Anticommuting sets for the transverse-field Ising model on an infinite zigzag ladder

Each site has a spin ½ with Pauli matrices X, Y, Z, and a string is a product of these. H is the sum of h over all shifts of the site numbers by multiples of 2. Enclose the ground-state energy per cell, e₀, for
  (a) h = Z₁Z₂ + 2Z₁Z₃ + 2Z₂Z₃ + Z₂Z₄ − X₁ − 4X₂
  (b) h = −2Z₁Z₂ − 2Z₁Z₃ − 2Z₂Z₃ − Z₂Z₄ − X₁ − X₂
  (c) h = 2Z₁Z₂ + 2Z₁Z₃ + Z₂Z₃ + 2Z₂Z₄ − X₁ − 4X₂

Bounds are rounded outwards (lower ones down, upper ones up). Percentages come from the rounded numbers as printed.

(a) Giving each term its own lowest eigenvalue, e₀ ≥ −11. After averaging the state over shifts, a string and its shifts have the same mean. These terms anticommute:
  Z₁Z₂ with X₁, X₂
  Z₁Z₃ with X₁, X₃
  Z₂Z₃ with X₂, X₃
  Z₂Z₄ with X₂, X₄
A sum Σ aP of mutually anticommuting strings squares to Σ a², so it is at least −√(Σ a²). Splitting the terms into such groups,
  −X₁ + 2Z₁Z₃ ≥ −√(1 + 4) = −√5
  −4X₂ + 2Z₂Z₃ ≥ −√(16 + 4) = −2√5
  Z₁Z₂ + Z₂Z₄ ≥ −2 (term by term)
and e₀ ≥ −2 − 3√5 ≥ −8.7083.

Putting a = ⟨P⟩ gives Σ⟨P⟩² ≤ 1 on any such set. These inequalities can be added with weights, even where the sets overlap. The weighted sets
  2 × {Z₁Z₂, X₂}
  3 × {Z₁Z₃, X₁}
  4 × {Z₂Z₃, X₂}
  2 × {Z₂Z₄, X₂}
add up to 2⟨Z₁Z₂⟩² + 3⟨Z₁Z₃⟩² + 4⟨Z₂Z₃⟩² + 2⟨Z₂Z₄⟩² + 3⟨X₁⟩² + 8⟨X₂⟩² ≤ 11. By Cauchy–Schwarz, with each squared coupling divided by its coefficient in that sum,
  ⟨h⟩² ≤ 11·(1/2 + 4/3 + 4/4 + 1/2 + 1/3 + 16/8) = 187/3,
so e₀ ≥ −7.8952.

For an upper bound, take these blocks side by side (unnormalized, with Z = 1 on ↑), repeated every four sites:
  |↑↑⟩ + 7|↓↑⟩ + |↓↓⟩ on sites 1 and 3, with ⟨X₁⟩ = ⟨X₃⟩ = 14/51, ⟨Z₁⟩ = −49/51, ⟨Z₃⟩ = 49/51, ⟨Z₁Z₃⟩ = −47/51
  3|↑↑⟩ + 5|↑↓⟩ + 2|↓↑⟩ + 3|↓↓⟩ on sites 4 and 6, with ⟨X₄⟩ = ⟨X₆⟩ = 42/47, ⟨Z₄⟩ = 21/47, ⟨Z₆⟩ = −21/47, ⟨Z₄Z₆⟩ = −11/47
A term's mean is the product of its parts' means in the blocks. The terms of h and of its shift by 2 give e₀ ≤ [(−49/51)·(−21/47) + 2·(−47/51) + 2·(−21/47)·(49/51) + (−21/47)·(21/47) − 14/51 − 4·(42/47) + (49/51)·(21/47) + 2·(49/51)·(−49/51) + 2·(21/47)·(−49/51) − 11/47 − 14/51 − 4·(42/47)]/2 ≤ −6.3397.

Hence −7.8952 ≤ e₀ ≤ −6.3397, a gap of 25% of the trial energy's depth below the spectrum's mean (at 0). A ring of 12 sites gives −6.401 (uncertified).

(b) Term by term, e₀ ≥ −9. Grouping the terms,
  −X₁ − 2Z₁Z₂ ≥ −√(1 + 4) = −√5
  −X₂ − 2Z₂Z₃ ≥ −√(1 + 4) = −√5
  −2Z₁Z₃ − Z₂Z₄ ≥ −3 (term by term)
and e₀ ≥ −3 − 2√5 ≥ −7.4722.

The weighted sets
  2 × {Z₁Z₂, X₁}
  2 × {Z₁Z₃, X₁}
  2 × {Z₂Z₃, X₂}
  1 × {Z₂Z₄, X₂}
add up to 2⟨Z₁Z₂⟩² + 2⟨Z₁Z₃⟩² + 2⟨Z₂Z₃⟩² + ⟨Z₂Z₄⟩² + 4⟨X₁⟩² + 3⟨X₂⟩² ≤ 7. By Cauchy–Schwarz,
  ⟨h⟩² ≤ 7·(4/2 + 4/2 + 4/2 + 1 + 1/4 + 1/3) = 637/12,
so e₀ ≥ −7√39/6 ≥ −7.2859.

For an upper bound, start from the uniform mixture with Z₁Z₂ = Z₁Z₃ = 1, repeated every two sites. With c = cos θ and s = sin θ, U = exp(iθG/2) has U†PU = cP + i·sPG if P anticommutes with G. Apply U, with all its repeats, for
  G = Z₁Y₂, c₁ = 40/41, s₁ = −9/41
Only products of the fixed strings have nonzero means in the starting state, so ⟨Z₁Z₂⟩ = ⟨Z₂Z₃⟩ = c₁ = 40/41, ⟨Z₁Z₃⟩ = 1, ⟨Z₂Z₄⟩ = c₁² = 1600/1681, ⟨X₁⟩ = 0, ⟨X₂⟩ = −s₁ = 9/41. This gives ⟨h⟩ = −2·(40/41) − 2 − 2·(40/41) − 1600/1681 − 9/41 ≤ −7.0737.

Hence −7.2859 ≤ e₀ ≤ −7.0737, a gap of 3.0% of the trial energy's depth below the spectrum's mean (at 0). A ring of 12 sites gives −7.146.

(c) Term by term, e₀ ≥ −12. Grouping the terms,
  −X₁ + 2Z₁Z₂ ≥ −√(1 + 4) = −√5
  −4X₂ + 2Z₂Z₄ ≥ −√(16 + 4) = −2√5
  2Z₁Z₃ + Z₂Z₃ ≥ −3 (term by term)
and e₀ ≥ −3 − 3√5 ≥ −9.7083.

The weighted sets
  6 × {Z₁Z₂, X₂}
  5 × {Z₁Z₃, X₁}
  3 × {Z₂Z₃, X₂}
  6 × {Z₂Z₄, X₂}
add up to 6⟨Z₁Z₂⟩² + 5⟨Z₁Z₃⟩² + 3⟨Z₂Z₃⟩² + 6⟨Z₂Z₄⟩² + 5⟨X₁⟩² + 15⟨X₂⟩² ≤ 20. By Cauchy–Schwarz,
  ⟨h⟩² ≤ 20·(4/6 + 4/5 + 1/3 + 4/6 + 1/5 + 16/15) = 224/3,
so e₀ ≥ −4√42/3 ≥ −8.6410.

For an upper bound, take these blocks side by side, repeated every four sites:
  |↑↑⟩ + 7|↓↑⟩ + |↓↓⟩ on sites 1 and 3, with ⟨X₁⟩ = ⟨X₃⟩ = 14/51, ⟨Z₁⟩ = −49/51, ⟨Z₃⟩ = 49/51, ⟨Z₁Z₃⟩ = −47/51
  3|↑↑⟩ + 2|↑↓⟩ + 7|↓↑⟩ + 3|↓↓⟩ on sites 4 and 6, with ⟨X₄⟩ = ⟨X₆⟩ = 54/71, ⟨Z₄⟩ = −45/71, ⟨Z₆⟩ = 45/71, ⟨Z₄Z₆⟩ = −35/71
The terms of h and of its shift by 2 give e₀ ≤ [2·(−49/51)·(45/71) + 2·(−47/51) + (45/71)·(49/51) + 2·(45/71)·(−45/71) − 14/51 − 4·(54/71) + 2·(49/51)·(−45/71) + 2·(49/51)·(−49/51) + (−45/71)·(−49/51) + 2·(−35/71) − 14/51 − 4·(54/71)]/2 ≤ −6.6650.

Hence −8.6410 ≤ e₀ ≤ −6.6650, a gap of 30% of the trial energy's depth below the spectrum's mean (at 0). A ring of 12 sites gives −6.735.